Quantum Max Cut on a graph with 11 vertices and 21 edges

On 11 qubits, hᵢⱼ = (1 − SWAPᵢⱼ)/2 projects on a singlet. Bound the top eigenvalue λ of Σ hᵢⱼ over the 21 edges 1–2, 1–7, 2–3, 2–4, 2–7, 2–8, 2–10, 3–4, 3–5, 4–5, 5–6, 5–7, 5–9, 5–11, 6–7, 7–8, 7–9, 7–10, 7–11, 8–9, 10–11.

Bounds are rounded outwards (lower ones down, upper ones up). Percentages come from the printed bounds, and the share of λ that the matching achieves is rounded down.

Any state's score bounds λ from below. A maximum cut, {1,3,4,6,8,9,10,11} | {2,5,7}, misses 2–7, 3–4, 5–7, 8–9, 10–11, and scores 16/2 as a product state. Singlets on the matching 2–10, 3–4, 5–11, 6–7, 8–9 leave 1/4 on the other edges, and score 5 + 16/4 = 9.

From above, a star of d edges has Σh ≤ (d+1)/2, so the positive parts of 2⟨h⟩ − 1 form a fractional matching. Its dual, yᵢ + yⱼ ≥ 1 with y = 1/2 on every vertex, gives λ ≤ (21 + 5.5)/2 = 13.25.

Squares of Hermitian operators are nonnegative, and expand by h² = h and {hᵢⱼ, hᵢₖ} = (hᵢⱼ + hᵢₖ − hⱼₖ)/2. Images are under the 8 symmetries generated by (3 4), (1 6)(2 5)(8 9)(10 11) and (8 10)(9 11).
  (9 − 2(h₁,₂ + h₂,₃ + h₂,₄ + h₂,₇) − 4(h₂,₈ + h₂,₁₀))² ≤ 81 − 18(h₁,₂ + h₂,₃ + h₂,₄ + h₂,₇) − 32(h₂,₈ + h₂,₁₀) − 2(h₁,₇ + h₃,₄) − 4(h₇,₈ + h₇,₁₀) (non-edges dropped), weight 3, 2 images
  (3 − 2(h₁,₇ + h₆,₇))² = 9 − 6(h₁,₇ + h₆,₇) − 2h₁,₆, weight 8
  (3 − 2(h₁,₂ + h₁,₇ + h₂,₇))² = 9 − 6(h₁,₂ + h₁,₇ + h₂,₇), weight 7, 2 images
  (3 − 2(h₂,₃ + h₂,₄ + h₃,₄))² = 9 − 6(h₂,₃ + h₂,₄ + h₃,₄), weight 7, 2 images
  (3 − 2(h₇,₈ + h₇,₉ + h₈,₉))² = 9 − 6(h₇,₈ + h₇,₉ + h₈,₉), weight 14, 2 images
The weighted sum is ≥ 0, with constant 2×3×81 + 8×9 + 2×7×9 + 2×7×9 + 2×14×9 = 1062. Dropping non-edges, each coefficient of −h should reach 96:
  1–2, 5–6: 3×18 + 7×6 = 96
  1–7, 6–7: 3×2 + 8×6 + 7×6 = 96
  2–3, 2–4, 3–5, 4–5: 3×18 + 7×6 = 96
  2–7, 5–7: 3×18 + 7×6 = 96
  2–8, 2–10, 5–9, 5–11: 3×32 = 96
  3–4: 2×3×2 + 2×7×6 = 96
  7–8, 7–9, 7–10, 7–11: 3×4 + 14×6 = 96
  8–9, 10–11: 14×6 = 84, short by 12 each
Since h ≤ 1, λ ≤ (1062 + 24)/96 = 11.3125.

Diagonalization certifies 10.13768 ≤ λ ≤ 10.13769. Measured from the lower end, the stars are 31% off and these squares 12%. At level k of a hierarchy, a semidefinite program finds the best sum of squares of degree-k polynomials in Paulis or swaps:
  Pauli level 1 (19 moments): λ ≤ 13.7463, 36% off
  swap level 1 (235 moments, 0.1 s): λ ≤ 10.3420, 2.0% off
  Pauli level 2 (235 moments, 0.2 s): λ ≤ 10.2116, 0.73% off
  swap level 1 plus products of two edges (931 moments, 2 s): λ ≤ 10.13769, <0.001% off

Uncertified ⟨h⟩ at swap level 1 (in brackets, the top eigenstate), for one edge of each symmetry class: 0.57 (0.59) on 1–2, 0.65 (0.62) on 1–7, 0.41 (0.25) on 2–3, 0.21 (0.19) on 2–7, 0.58 (0.65) on 2–8, 0.67 (1.00) on 3–4, 0.33 (0.34) on 7–8, 0.77 (0.68) on 8–9.

Total spin 11/2 scores 0. For each lower total spin S, the top eigenvalue, and its bound from swap level 1 with ⟨hS²⟩ = S(S+1)⟨h⟩ imposed:
  S = 9/2, irrep [10,1], dimension 11 − 1 = 10: x/2 ≈ 4.575, where x³ − 18x² + 93x − 110 = 0; bound 4.575
  S = 7/2, irrep [9,2], dimension 55 − 11 = 44: 7.423; bound 7.506
  S = 5/2, irrep [8,3], dimension 165 − 55 = 110: 9.590; bound 9.663
  S = 3/2, irrep [7,4], dimension 330 − 165 = 165: 9.800; bound 10.149
  S = 1/2, irrep [6,5], dimension 462 − 330 = 132: 10.138; bound 10.313
Only S = 1/2 and 3/2 have bounds reaching λ.

By the printed squares alone, the matching achieves 9/11.3125 ≥ 79.5% of λ.